Limits on short-range order in an alloy on the flattened diamond lattice

The infinite flattened diamond lattice has sites (0,0,0), (1,1,1), repeated with periods (0,0,4), (2,0,2) and (0,2,2), with metric R² = 7x² + 7y² + z². A fraction θ of the sites hold solute atoms (n = 1), and the rest host atoms (n = 0). Each symmetry class of pairs has a mean P = ⟨nᵢnⱼ⟩ and a Warren–Cowley parameter α = (P − θ²)/(θ − θ²).

class | R² | example | pairs per site
1 | 15 | (0,0,0) to (1,1,1) | 2
2 | 16 | (0,0,0) to (0,0,4) | 1
3 | 23 | (0,0,0) to (−1,1,3) | 2

Bound α₃ from both sides, over all arrangements with (θ, α₁, α₂) = (1/4, 0.6, −0.3), (1/2, −0.75, 0) or (1/5, 0.4, 0.1).

An inequality that holds in every state of a small cluster can be averaged over all the cluster's symmetry images. That makes it a linear constraint on the moments (θ, P₁, P₂, P₃) in any configuration, periodic or not. Below, a, b, c, … are the values on a cluster's sites, in order, and brackets give the classes of their pairs. Coexisting domains of periodic structures attain any weighted mean of their moments.

For (1/4, 0.6, −0.3), P = (1 + 3α)/16.
Trivially P₁ ≥ 0, so α₁ ≥ −1/3. Let I be the pure host, with moments (0, 0, 0, 0). Let II be solute atoms only where z ≡ 0, 2 mod 7 (14-site cell, space group I4₁/amd), with moments (2/7, 0, 0, 0). The mixture (1/8) I + (7/8) II attains it.
On the pair a (0,0,0), b (1,1,1) [in class 1], L₁ = ⟨a(1−b)⟩ = θ − P₁ ≥ 0.
P₁ = θ − L₁ ≤ 1/4, so α₁ ≤ 1. Let III be the pure solute, with moments (1, 1, 1, 1). The mixture (3/4) I + (1/4) III attains it.

Now fix α₁ = 0.6, so that P₁ = 7/40.
Trivially P₂ ≥ 0, so α₂ ≥ −1/3. Let IV be solute atoms only where x + y − z ≡ 0, 1 mod 8 (4-site cell, space group C2/m), with moments (1/2, 3/8, 0, 1/8). The mixture (19/40) I + (7/120) II + (7/15) IV attains it.
On (0,0,0), (0,0,4) [in class 2], L₂ = ⟨b(1−a)⟩ = θ − P₂ ≥ 0.
P₂ = θ − L₂ ≤ 1/4, so α₂ ≤ 1. Let V be solute atoms only where x ≡ 1 mod 2 (2-site cell, space group I-4m2), with moments (1/2, 0, 1/2, 0). The mixture (27/40) I + (3/20) V + (7/40) III attains it.

Now fix α₂ = −0.3, so that P₁ = 7/40 and P₂ = 1/160.
On the tetrahedron a (2,0,2), b (1,1,1), c (0,0,0), d (1,−1,−1) [ab, bc, cd in class 1; da in 3], one of a = b, b = c, c = d, d ≠ a must fail. Their failure rates obey 3(2θ − 2P₁) + (1 − 2θ + 2P₃) ≥ 1, or L₃ = 2θ − 3P₁ + P₃ ≥ 0.
P₃ = 3P₁ + L₃ − 2θ ≥ 1/40, so α₃ ≥ −1/5. Let VI be solute atoms only where z ≡ 0, 1, 2 mod 7 (14-site cell, space group I4₁/amd), with moments (3/7, 2/7, 0, 0). The mixture (9/20) I + (63/160) VI + (3/20) IV + (1/160) III attains it.
On (0,0,0), (1,1,1), (0,0,4) [ab in 1; ac in 2; bc in 3], the integer N = a−b+c has ⟨N⟩ = θ and ⟨N²⟩ = 3θ − 2P₁ + 2P₂ − 2P₃, so N(N−1) ≥ 0 gives L₄ = θ − P₁ + P₂ − P₃ ≥ 0.
P₃ = θ − P₁ + P₂ − L₄ ≤ 13/160, so α₃ ≤ 1/10. Let VII be solute atoms only where x + y − z ≡ 0, 5 mod 8 (4-site cell, space group C2/m), with moments (1/2, 1/8, 0, 3/8). Let VIII be host atoms only where z ≡ 0 mod 3 (6-site cell, space group I4₁/amd), with moments (2/3, 1/3, 1/3, 2/3). The mixture (81/160) I + (3/80) VII + (7/16) IV + (3/160) VIII attains it. These bounds on α₃ span 23% of a lone pair's range, −1/3 to 1.

For (1/2, −0.75, 0), P = (1 + α)/4, so P₁ = 1/16 and P₂ = 1/4.
On the sites of L₄, (a+b+c−1)(a+b+c−2) ≥ 0 gives L₅ = 1 − 3θ + P₁ + P₂ + P₃ ≥ 0.
P₃ = 3θ + L₅ − 1 − P₁ − P₂ ≥ 3/16, so α₃ ≥ −1/4. The mixture (1/2) V + (1/2) VII attains it.
On the tetrahedron a (2,0,2), b (1,−1,−1), c (0,0,0), d (1,1,1) [bc, cd, da in 1; ab in 3], one of a = b, b ≠ c, c ≠ d, d ≠ a must fail. Their failure rates obey (2θ − 2P₃) + 3(1 − 2θ + 2P₁) ≥ 1, or L₆ = 1 − 2θ + 3P₁ − P₃ ≥ 0.
P₃ = 1 − 2θ + 3P₁ − L₆ ≤ 3/16, so α₃ ≤ −1/4. The mixture (1/2) V + (1/2) VII attains it. That forces α₃ = −1/4.

For (1/5, 0.4, 0.1), P = (1 + 4α)/25, so P₁ = 13/125 and P₂ = 7/125.
Trivially P₃ ≥ 0, so α₃ ≥ −1/4. Let IX be solute atoms only where z ≡ 0, 1, 2 mod 6 (6-site cell, space group I-4m2), with moments (1/2, 1/3, 1/6, 0). The mixture (14/25) I + (7/25) VI + (11/125) V + (9/125) IX attains it.
P₃ = θ − P₁ + P₂ − L₄ ≤ 19/125, so α₃ ≤ 7/10. The mixture (82/125) I + (9/125) VII + (13/125) IV + (21/125) VIII attains it. These bounds on α₃ span 76% of a lone pair's range, −1/4 to 1.

The searches whose results were kept took 0.02 s, with candidate clusters and inequalities already listed.